LiHe⁴⁺ at a bond length of 0.4: finding a lower bound with a short, complete proof

An electron moves around two fixed nuclei on the z axis: A, of charge 3, at z = −0.2, and B, of charge 2, at z = 0.2. Its distances are a from A and b from B. E is the ground-state energy. In atomic units, without the constant Coulomb energy between A and B,
  H = −∇²/2 + V, with V = −3/a − 2/b.
A large variational calculation gives a computed E, which guides the searches but is not used in the proofs. The task is to prove a lower bound without a basis set, and to find an upper bound.

Use the prolate spheroidal coordinates λ = 5(a + b)/2 and μ = 5(a − b)/2, and let p = λ² − μ², so that λ ≥ 1, −1 ≤ μ ≤ 1 and V = 5μ/p − 25λ/p. The lowest state is unique and has no nodes, so it is a function of λ and μ. With Δ = ∇²,
  |∇λ|² = 25(λ² − 1)/p, |∇μ|² = 25(1 − μ²)/p, ∇λ·∇μ = 0, Δλ = 50λ/p, Δμ = −50μ/p.

The local energy of φ = exp(−S) is
  W = Hφ/φ = V + ΔS/2 − |∇S|²/2.
For any state ψ of this form, integration by parts gives ⟨ψ|H − W|ψ⟩ = ∫|∇ψ − ψ∇φ/φ|²/2 ≥ 0, so E ≥ inf W (Barta's inequality). Here S must be finite inside the region. It may have cusps, but no kink across a surface, which would add a delta function to W. To be checked by hand, the proof must be short, so allow at most 25 terms in the numerator of W minus a constant, as one fraction in λ and μ. Limits are for ε → 0⁺. Proved bounds are rounded outwards, the window comes from the printed bounds, and its percentage is rounded up.

A beam search adds simple terms to S one at a time, within that limit, with constants sized from the variational calculation. At each step it keeps up to three forms of S, judged by their gap to the computed E and the length of the numerator, and in all it tries about 80. The steps below retrace the winning form, and show in hindsight that all but the last fall short of the final bound. Each new term is compared with others that are picked afterwards, from those that do clearly worse, or from the best few of those that are too long for the search.

Start with S = αλ + βμ, for which
  W = −25α²(λ² − 1)/(2p) − 25β²(1 − μ²)/(2p) + 25(α − 1)λ/p + 5(1 − 5β)μ/p.
A search over simple configurations finds a few that bound inf W from above.
  At λ = 1, μ = ε − 1 (at A), εW tends to C₁ = 25α/2 + 25β/2 − 15, which must not be negative.
  At λ = 2, μ = 1 (on the axis, 0.20 from B), W is W₁ = −25α²/2 + 50α/3 − 25β/3 − 15.
So inf W ≤ W₁ + 2C₁/3 = −25α²/2 + 25α − 25 = −25/2 − 25(α − 1)²/2. Whatever the coefficients, that is at most −12.5.

Some candidates for a term γf, with all the coefficients optimized (computed):
  f | terms in the numerator | best γ | inf W
  μ² | 7 | −0.12 | −9.5
  ln(1 + λ) | 8 | no gain (meaning under about 1% of what is left to gain)
  ln(0.5 + μ²) | 13 | −0.12 | −10.3
  μ/λ | 12 | no gain
The winning form has f = μ², for which Δf = 50(1 − 3μ²)/p, so that S = αλ + βμ + γμ² and
  W = 25γ(1 − μ²)/p − 25α²(λ² − 1)/(2p) + 25(α − 1)λ/p + 5(1 − 5β)μ/p − 50γμ²/p − 25(1 − μ²)(β + 2γμ)²/(2p).
A search over simple configurations finds a few that bound inf W from above.
  At λ = 1.5, μ = 0 (in the midplane), W is W₁ = −125α²/18 − 50β²/9 + 50α/3 + 100γ/9 − 50/3.
  At λ = 1.5, μ = 1 (on the axis, 0.10 from B), W is W₂ = −25α²/2 + 30α − 20β − 40γ − 26.
  At λ = 2, μ = −0.75 (0.25 from A), W is W₃ = −120α²/11 − 35β²/22 + 105βγ/22 − 315γ²/88 + 160α/11 + 60β/11 − 5γ − 172/11.
  At λ = 2, μ = −1/3 (0.33 from A), W is W₄ = −135α²/14 − 20β²/7 + 80βγ/21 − 80γ²/63 + 90α/7 + 15β/7 + 30γ/7 − 93/7.
So inf W ≤ 19W₁/100 + 7W₂/100 + 39W₃/100 + 7W₄/20 = −38903α²/3960 − 10597β²/3960 + 4217βγ/1320 − 29153γ²/15840 + 1019α/66 + 65β/44 − 41γ/36 − 2077/132, which is concave. Whatever the coefficients, that is at most −9.44.

Some candidates for a term δf, with all the coefficients optimized (computed):
  f | terms in the numerator | best δ | inf W
  1/(3 − μ) | 19 | −0.67 | −9.48
  ln(1 + λ) | 12 | −0.16 | −9.33
  ln(0.3 + μ²) | 15 | −0.0057 | −9.51
The winning form has f = ln(1 + λ), for which Δf = 25/(λ² − μ²), so that S = αλ + βμ + γμ² + δ ln(1 + λ).
The optimum has α ≈ 0.864, β ≈ 0.220, γ ≈ −0.119 and δ ≈ −0.162. To leave room to round the coefficients, aim for E ≥ −9.35.

Round the coefficients to fractions one at a time, optimizing the rest again. Repeat with larger denominators, and keep the shortest proof found. With S = 0.864λ + 0.222μ − 0.12μ² − 0.16 ln(1 + λ),
  p(V + 9.35) = 9.35λ² − 25λ + 5μ − 9.35μ²
  pΔS/2 = 21.6λ − 4λ/(1 + λ) + 2(λ² − 1)/(1 + λ)² − 3 − 5.55μ + 9μ²
  p|∇S|²/2 = 12.5(0.864 − 0.16/(1 + λ))²(λ² − 1) + 12.5(1 − μ²)(0.222 − 0.24μ)²
The variables separate, as p(W + 9.35) = F + G with
  F = −3.4λ + 9.35λ² − 4λ/(1 + λ) + 2(λ² − 1)/(1 + λ)² − 12.5(0.864 − 0.16/(1 + λ))²(λ² − 1)
  G = −3.61605 + 0.782μ − 0.45395μ² − 1.332μ³ + 0.72μ⁴
Numerically, F is lowest near λ = 1.42, at 3.937, and G near μ = −0.48, at −3.911. As p > 0, it is enough to prove F ≥ 3.92 and G ≥ −3.92.
Clearing the denominators of F,
  N = 2500(1 + λ)(F − 3.92) = 688 − 772λ + 187λ² + 47λ³
Put λ = 1 + w, with w ≥ 0. Then
  N = 150 − 257w + 328w² + 47w³
Rounding each coefficient down gives N ≥ Q, where
  Q = 150 − 260w + 320w² + 47w³
    Its terms come closest to cancelling near w = 0.63, so try simple squares, including some that are small there, and choose among them by linear programming:
    = 30(2 − 3w)² + 30 + 100w + 50w² + 47w³
Clearing the denominators of G,
  M = 20000(3.92 + G) = 6079 + 15640μ − 9079μ² − 26640μ³ + 14400μ⁴
Put μ = 2v − 1, with 0 ≤ v ≤ 1. Then
  M = 22400 − 207444v + 628964v² − 673920v³ + 230400v⁴ = 6000(1 − 5v + 4v²)² + 1193(4 − 19v + 15v²)²/2 + 835(1 − v)(4 − 15v)²/2 + 176 + 4v + 10v² + 45v³/2 + 375v⁴/2
In the final forms, every term is a product of squares and of factors that are nonnegative in the allowed ranges, so W ≥ −9.35 everywhere, and E ≥ −9.35.

For an upper bound, try ψ = P exp(−S), with S = αλ and P a polynomial. With the parameters optimized (computed), a constant polynomial gives −9.035.
For one more term in it, 10 candidates are tried. The best, and a few of those that do clearly worse, would give:
  μ: −9.170
  λμ: −9.121
  λ: −9.037
  μ³: −9.098
Keep μ.
The other nine are tried for the next term, and are listed in the same way:
  λ: −9.170
  λ³: −9.171
  μ²: −9.217
Keep μ².

Take S = 4λ/5 and P = 13 − 3μ + 2μ². By the variational principle E ≤ ⟨WP² + |∇P|²/2⟩/⟨P²⟩, where ⟨X⟩ is the mean of X with weight exp(−2S). Here
  W = V + ΔS/2 − |∇S|²/2 = (8 − 5λ + 5μ − 8λ²)/p
  P² = 169 − 78μ + 61μ² − 12μ³ + 4μ⁴
  |∇P|²/2 = 25(9 − 24μ + 7μ² + 24μ³ − 16μ⁴)/(2p)
The volume element is proportional to λ² − μ², with μ from −1 to 1 and λ from 1 to ∞. Every integrand is then a polynomial times exp(−kλ), and the integrals Aₙ of λⁿ exp(−kλ) obey Aₙ = A₀ + nAₙ₋₁/k.
With the exact means, ⟨P²⟩ ≈ 188.01 and ⟨WP² + |∇P|²/2⟩ ≈ −1732.8, which proves E ≤ −9.216.

Together, −9.35 ≤ E ≤ −9.216, a window of 0.134. The continuum starts at 0, so the state is bound, and the window is at most 1.5% of its binding energy.